Delsarte–Yudin bounds for 41 particles on the sphere S⁴ with the Hertzian repulsion max(0, 1 − r/1.7)^(5/2)

N = 41 classical particles lie on the unit sphere in ℝ⁵, and r is the chord between two. The energy E sums max(0, 1 − r/1.7)^(5/2) over all 820 pairs, and E₀ is its minimum. Particles may coincide.

Bounds are rounded outwards (lower ones down, upper ones up). Gaps and the slack on the trial come from the printed bounds.

Write max(0, 1 − r/1.7)^(5/2) as f(t), with t = x·y = 1 − r²/2. The zonal polynomials of S⁴ are P₁ = t, P₂ = (5t² − 1)/4, P₃ = (7t³ − 3t)/4, P₄ = (21t⁴ − 14t² + 1)/8, P₅ = (33t⁵ − 30t³ + 5t)/8, … By the addition theorem, each structure factor S_k = 1 + (2/41) Σ_pairs P_k(t) is a sum of squares. For h = Σ c_k P_k,
E = 840.5 c₀ − 20.5 h(1) + Σ_pairs (f − h) + 20.5 Σ_(k≥1) c_k S_k,
so E₀ ≥ 840.5 c₀ − 20.5 h(1) if h ≤ f and c₁, c₂, … ≥ 0. Numerically f = 0.0516 + 0.153 P₁ + 0.191 P₂ + 0.141 P₃ + 0.0821 P₄ + 0.0567 P₅ + 0.0436 P₆ + 0.0316 P₇ + 0.0254 P₈ + … No coefficient with 1 ≤ k ≤ 20 is below −10⁻⁵.

Linear programs find h, and interval arithmetic proves h ≤ f. The dual optimum (uncertified) gives a particle w partners at each contact point t, and its first negative S_k shows the least degree worth trying next.
degree | t (w) with w ≥ 0.01 | f(t) | lower bound | next S_k ≤ −0.002 (k ≤ 20) | seconds
1 | −0.025 (40) | 0.01 | 8.1 | S₂ = −9.0 | 0.07
2 | −1 (6.3), 0.159 (33.7) | 0, 0.027 | 18.8 | S₃ = −9.1 | 0.07
3 | −0.482 (18.5), 0.368 (21.5) | 0, 0.067 | 29.39 | S₄ = −3.0 | 0.08
4 | −1 (1.7), −0.331 (20.9), 0.432 (17.5) | 0, 0.0003, 0.085 | 30.607 | S₅ = −2.0 | 0.09
5 | −0.746 (5.7), −0.196 (19.2), 0.466 (15.1) | 0, 0.002, 0.096 | 30.722 | S₉ = −0.91 | 0.05
9 | −0.772 (4.8), −0.279 (14.3), −0.013 (6.5), 0.473 (14.4) | 0, 0.001, 0.011, 0.099 | 30.774 | – | 0.06

The best of 300 descents has, numerically, 9 kinds of site, with t from −0.883 to 0.573. Its S_k start 3.5×10⁻⁶, 1.2×10⁻⁵, 0.00042, 0.0083, 0.088, 1.8, 2.5, 0.50. Its verified energy gives 30.774 ≤ E₀ ≤ 30.876. Random positions average 42.33, so the correlation energy (the amount that the upper bound saves) is 11.45. Relative to the correlation energy, the gap is 199% at degree 1, 105% at 2, 13% at 3, 2.3% at 4, 1.3% at 5 and 0.89% at 9.

A short certificate is exactly
h = 0.048966 + 0.14186 P₁ + 0.16655 P₂ + 0.10311 P₃ + 0.03404 P₄ + 0.00894 P₅ + 0.00304 P₉,
with h ≤ f proved on 36 subintervals. It has h(1) = 0.506506 against f(1) = 1, so E₀ ≥ 30.772. Its slack on the trial is 0.104. From unrounded values, the S_k supply 48.6% of that, including S₄ (5.6%), S₅ (15.6%) and S₉ (26.5%). The table shares out the rest, assigning the trial's pairs to the nearest local minimum of f − h.
t | P₁, P₂, P₃, P₄, P₅, P₉ | f | h | pairs | share of slack
−0.772 | −0.772, 0.495, −0.226, 0.014, 0.112, −0.019 | 0 | −8×10⁻⁸ | 90 | 12.1%
−0.28 | −0.28, −0.152, 0.172, 0.004, −0.1, −0.009 | 0.000839 | 0.000837 | 295 | 7.7%
−0.015 | −0.015, −0.25, 0.011, 0.125, −0.009, −0.007 | 0.010546 | 0.010542 | 140 | 3.9%
0.473 | 0.473, 0.03, −0.17, −0.135, −0.004, −0.051 | 0.098739 | 0.098735 | 295 | 27.7%

The same h gives E₀ ≥ 0.024483N² − 0.253253N for every N.
N | lower | upper
39 | 27.361 | 27.489
40 | 29.042 | 29.160
41 | 30.772 | 30.876
42 | 32.551 | 32.657
43 | 34.379 | 34.500